An infinite checkered ladder of HgTe, with a cell of 10.6 bohr and model ions

The chain runs along x with period a = 10.6 bohr, and each cell holds Hg at (0, 2.65, 0), (1/2, −2.65, 0) and Te at (0, −2.65, 0), (1/2, 2.65, 0), given as (x/a, y, z) with y and z in bohr. The atoms are clamped model ions, with Z = 2, r_c = 1 for Hg, and Z = 6, r_c = 1 for Te. They repel as point charges, and attract an electron by −Z[erf(2r/r_c + 2) + erf(2r/r_c − 2)]/2r. Electrons, N = 16 per cell, move in all of three-dimensional space with kinetic energy p²/2 and repulsion 1/r (atomic units). Bound the ground-state energy per cell, e, in the limit of long periodic supercells. Then do the same for a second geometry (alternating linear chain), with N = 8. That chain runs along x with period a = 10.1 bohr, and each cell holds Hg at (0, 0, 0) and Te at (1/2, 0, 0), given as (x/a, y, z) with y and z in bohr.

Bounds are rounded outwards (lower ones down, upper ones up). Gaps, percentages and bounds on energy differences come from the printed numbers.

From below. Replace the repulsion by erf(r/s)/r with s = 1.8, which is smaller and has a positive Fourier transform. Its energy then lies above its tangent at any reference charge (Onsager). Neutralize each ion by Gaussian clouds ∝ exp(−r²/w²), with the charges Hg 2 (w = 2.8); Te 6 (w = 1.9). The electrons become independent, and a cloud of charge q adds q erf(r/√(w² + s²))/r to its ion's potential, which makes it short-ranged:

r | 0.5 | 1 | 2 | 3 | 5
Hg | 0.36 | −0.34 | −0.39 | −0.13 | −0.013
Te | 1.6 | −0.53 | −0.83 | −0.21 | −0.0083

The constants per cell are −N/(s√π) = −5.015 for the electrons' self-energy, −13.598 for the clouds', and 0.713 from the leftover repulsions Σqq′ erfc(d/√(w² + w′² + s²))/d between sites at distance d. They come from these pairs, at unrounded d:

pair | d | number per cell | energy
Hg–Te | 5.300 | 6 | 0.686
Hg–Hg | 7.495 | 2 | 0.016
Te–Te | 7.495 | 2 | 0.010
others | – | – | 0.0005

Neumann walls can only lower the levels, so cut space at a centred tube of cross-section 17 × 12. Outside it the potential exceeds −0.0096, so nothing there lies below the Fermi level, −0.145. Each screened ion's potential is negative from the walls on, so adding its mirror images lowers the potential inside and makes it periodic. Those bands are certified with 4310 cosine and plane waves, where a Schur complement for the others costs 0.0083, and on 13 k-points, where concavity in k costs 0.0042. With both allowances they sum to at least −4.309, and the occupied ones, with all but the farthest waves' part of that complement, are:

band | parity | near k = 0 | sampled range | electrons | energy
1 | even in z | −0.511 | −0.511 to −0.498 | 2 | −1.012
2 | even in z | −0.489 | −0.498 to −0.489 | 2 | −0.984
3 | even in z | −0.232 | −0.264 to −0.232 | 2 | −0.504
4 | even in z | −0.213 | −0.262 to −0.213 | 2 | −0.475
5 | even in z | −0.199 | −0.199 to −0.164 | 2 | −0.360
6 | even in z | −0.187 | −0.187 to −0.162 | 2 | −0.345
7 | odd in z | −0.169 | −0.169 to −0.155 | 2 | −0.328
8 | odd in z | −0.145 | −0.155 to −0.145 | 2 | −0.296
The energies total −4.304. Concavity, the farthest waves and rounding take off another 0.005.

From above. Take Bloch orbitals that vanish on the walls (3742 waves, periodic parts frozen around each of 5 k-points). Confining the electric field to the tube can only raise its energy (Thomson), which bounds the electrostatics by an Ewald sum over mirror images, whose cores only repel. The freezing damps exchange at separation r by no more than a factor 1 − (r/29)², and what lies beyond is negative and dropped.

trial state | kinetic | ions and Hartree ≤ | exchange ≤ | e ≤ | time
unpolarized | 5.630 | −20.015 | −3.965 | −18.35 | 8 s

The lower bound depends on the clouds as follows, each with its own s. The sums list the three constants in the order above, and gaps are relative to the trial state's exchange energy.

clouds | s | constants + bands | e ≥ | gap to −18.35, over 3.965 | time
points (w = 0) | 2.7 | −3.343 − 16.717 + 0.076 − 4.315 | −24.30 | 150% | 14 s
Hg 2 (w = 2.8); Te 6 (w = 1.9) | 1.8 | −5.015 − 13.598 + 0.713 − 4.309 | −22.21 | 97% | 14 s

At fixed clouds, s trades two losses, measured here in the best trial state: the dropped repulsion erfc(r/s)/r, mirror images included, and the energy of the density's fluctuations about its mean.

s | dropped repulsion | fluctuations | constants + bands | e ≥
0.81 | 0.339 | 7.47 | −11.144 − 15.591 + 0.435 − 0.961 | −27.27
1.3 | 0.871 | 3.62 | −6.944 − 14.692 + 0.541 − 2.014 | −23.11
1.8 | 1.65 | 2.05 | −5.015 − 13.598 + 0.713 − 4.309 | −22.21
2.2 | 2.40 | 1.41 | −4.103 − 12.694 + 0.903 − 6.647 | −22.55
2.7 | 3.44 | 0.941 | −3.343 − 11.606 + 1.216 − 9.803 | −23.54

The walls can also be moved in. The spreads are the electrons' uncertified rms y and z.

tube | potential outside ≥ | e ≥ (Neumann) | spread | e ≤ (Dirichlet) | spread
12 × 7 | −0.36 | −24.28 | some at the floor | −17.53 | 2.87, 1.26
15 × 10 | −0.044 | −22.25 | 2.96, 1.51 | −18.28 | 2.98, 1.47
17 × 12 | −0.0096 | −22.21 | 2.93, 1.49 | −18.35 | 3.00, 1.51

So −22.21 ≤ e ≤ −18.35, a gap of 0.241 per electron. Per cell it is 97% of the trial exchange energy and 21% of the upper bound's size. Narrowing the tube to 12 × 7 costs 2.07 below and 0.82 above, and there the proved floor outside, which is not sharp, limits the Fermi level. At s = 1.8 the two losses make up 42.7% and 53.1% of the gap, and the band sum's allowances 0.3%, which leaves 3.9% for the rest.

The second chain. With s = 1.9 and the clouds Hg 2 (w = 3.1); Te 6 (w = 1.9), the pair terms include 0.388 from 2 Hg–Te at 5.050 and 0.001 from 1 Hg–Hg at 10.10. In a tube of 12 × 12, the floor outside is −0.0082 and the bands fill to −0.190:

band | parity | near k = 0 | sampled range | electrons | energy
1 | even in y, even in z | −0.546 | −0.546 to −0.543 | 2 | −1.090
2 | even in y, even in z | −0.265 | −0.309 to −0.265 | 2 | −0.578
3 | even in y, odd in z | −0.195 | −0.195 to −0.190 | 2 | −0.386
4 | odd in y, even in z | −0.195 | −0.195 to −0.190 | 2 | −0.386
The energies total −2.440. Concavity, the farthest waves and rounding take off another 0.002.

trial state | kinetic | ions and Hartree ≤ | exchange ≤ | e ≤ | time
unpolarized | 2.774 | −9.976 | −1.879 | −9.08 | 4 s

clouds | s | constants + bands | e ≥ | gap to −9.08, over 1.879 | time
points (w = 0) | 2.7 | −1.672 − 8.358 + 0.039 − 2.120 | −12.12 | 162% | 4 s
Hg 2 (w = 3.1); Te 6 (w = 1.9) | 1.9 | −2.376 − 6.644 + 0.389 − 2.442 | −11.08 | 106% | 4 s

s | dropped repulsion | fluctuations | constants + bands | e ≥
0.85 | 0.175 | 3.58 | −5.310 − 7.712 + 0.266 − 0.591 | −13.35
1.3 | 0.406 | 1.89 | −3.472 − 7.298 + 0.307 − 1.102 | −11.57
1.9 | 0.843 | 1.00 | −2.376 − 6.644 + 0.389 − 2.442 | −11.08
2.4 | 1.28 | 0.660 | −1.881 − 6.089 + 0.483 − 3.898 | −11.39
2.8 | 1.66 | 0.496 | −1.612 − 5.668 + 0.572 − 5.096 | −11.81

tube | potential outside ≥ | e ≥ (Neumann) | spread | e ≤ (Dirichlet) | spread
7 × 7 | −0.22 | −11.48 | 1.51, 1.51 | −8.61 | 1.26, 1.26
10 × 10 | −0.031 | −11.10 | 1.47, 1.47 | −9.04 | 1.44, 1.44
12 × 12 | −0.0082 | −11.08 | 1.45, 1.45 | −9.08 | 1.48, 1.48

So −11.08 ≤ e ≤ −9.08, a gap of 0.250 per electron. Per formula unit (2 in the first cell and 1 in the second), the second energy minus the first lies between −1.91 and 2.03, though the upper bounds alone differ by 0.10.